Building the Kantorovich potential of three electrons on 9 sites of a triangular lattice

A finite lattice model has three electrons, at most two per site. Along two unit vectors at 60°, the sites are A (1,0), B (2,0), C (0,1), D (1,1), E (2,1), F (0,2), G (1,2), H (2,2), J (0,3):

   A B
  C D E
   F G H
    J

The Coulomb pair energy 36/r is rounded to w = 36, 21, 18, 14 at squared distances r² = 1, 3, 4, 7. A pair on one site has w = 110. The mean occupations are ρ = A 0.1, B 0.3, C 0.1, D 0.3, E 1.4, F 0.1, G 0.3, H 0.3, J 0.1. A plan is a mixture of configurations (lists of occupied sites) with these means, and V is the least mean repulsion of any plan. No quantum state with these occupations has less.

The pair energies are
    A   B   C   D   E   F   G   H   J
A 110  36  36  36  21  21  18  14  14
B     110  21  36  36  18  21  18  14
C         110  36  18  36  21  14  18
D             110  36  36  36  21  21
E                 110  21  36  36  18
F                     110  36  18  36
G                         110  36  36
H                             110  21
J                                 110

Given any potential u on the sites, call a configuration's repulsion minus its sum of u its net energy. If c is the lowest of the 156 net energies, averaging gives V ≥ c + Σ u_i ρ_i. Start from the Fermi–Amaldi potential, 2/3 of Σ_j w_ij ρ_j, rounded: u = A 52, B 77, C 49, D 83, E 137, F 55, G 82, H 75, J 47. The lowest is BEG, with c = 93 − 77 − 137 − 82 = −203, so V ≥ −203 + 307.2 = 104.2.

If every lowest configuration has at most k electrons in a set S, but ρ(S) > k, raising u on S by δ gains δ(ρ(S) − k), until a fuller configuration ties. Each step scans many sets for an S with a large gain. It lists the configurations that are lowest, then one that ties with them soonest and its present net energy.
1. S = E has ρ = 1.4 but gets 1 from BEG. CEE has 2 there, at 146 − 49 − 137 − 137 = −177, so δ = 26. Now u = (52, 77, 49, 83, 163, 55, 82, 75, 47), c = −229, V ≥ 114.6.
2. S = ADJ has ρ = 0.5 but gets none from BEG, CEE, EEF. DEH has 1 there, at 93 − 83 − 163 − 75 = −228, so δ = 1. Now u = (53, 77, 49, 84, 163, 55, 82, 75, 48), c = −229, V ≥ 115.1.
3. S = A has ρ = 0.1 but gets none from BEG, CEE, DEH, EEF. AEE has 1 there, at 152 − 53 − 163 − 163 = −227, so δ = 2. Now u = (55, 77, 49, 84, 163, 55, 82, 75, 48), c = −229, V ≥ 115.3.
4. S = J has ρ = 0.1 but gets none from AEE, BEG, CEE, DEH, EEF. EEJ has 1 there, at 146 − 163 − 163 − 48 = −228, so δ = 1. Now u = (55, 77, 49, 84, 163, 55, 82, 75, 49), c = −229, V ≥ 115.4.

The lowest configurations can now be mixed into ρ, and such a plan attains the bound:
probability | configuration | repulsion | sum of u
0.3 | BEG | 36 + 21 + 36 = 93 | 322
0.3 | DEH | 36 + 21 + 36 = 93 | 322
0.1 | AEE | 21 + 21 + 110 = 152 | 381
0.1 | CEE | 18 + 18 + 110 = 146 | 375
0.1 | EEF | 110 + 21 + 21 = 152 | 381
0.1 | EEJ | 110 + 18 + 18 = 146 | 375
Hence V = 0.3·93 + 0.3·93 + 0.1·152 + 0.1·146 + 0.1·152 + 0.1·146 = 115.4, which is 114.41 below the mean field, ½Σ_ij w_ij ρ_i ρ_j = 229.81. Relative to that 114.41, the gap was 9.8% initially, 0.70% after step 1, 0.26% after step 2 and 0.087% after step 3.

A state with this density exceeds V by its mean net energy above c. The next configurations are DEE (1 above), EEG (3 above), AEG (4 above), BEH (4 above), AEH (7 above) and BEE (8 above), which ties with three others. So any state with this density, quantum or classical, whose repulsion is at most 115.5 has at least 90% of its probability on the six lowest ones.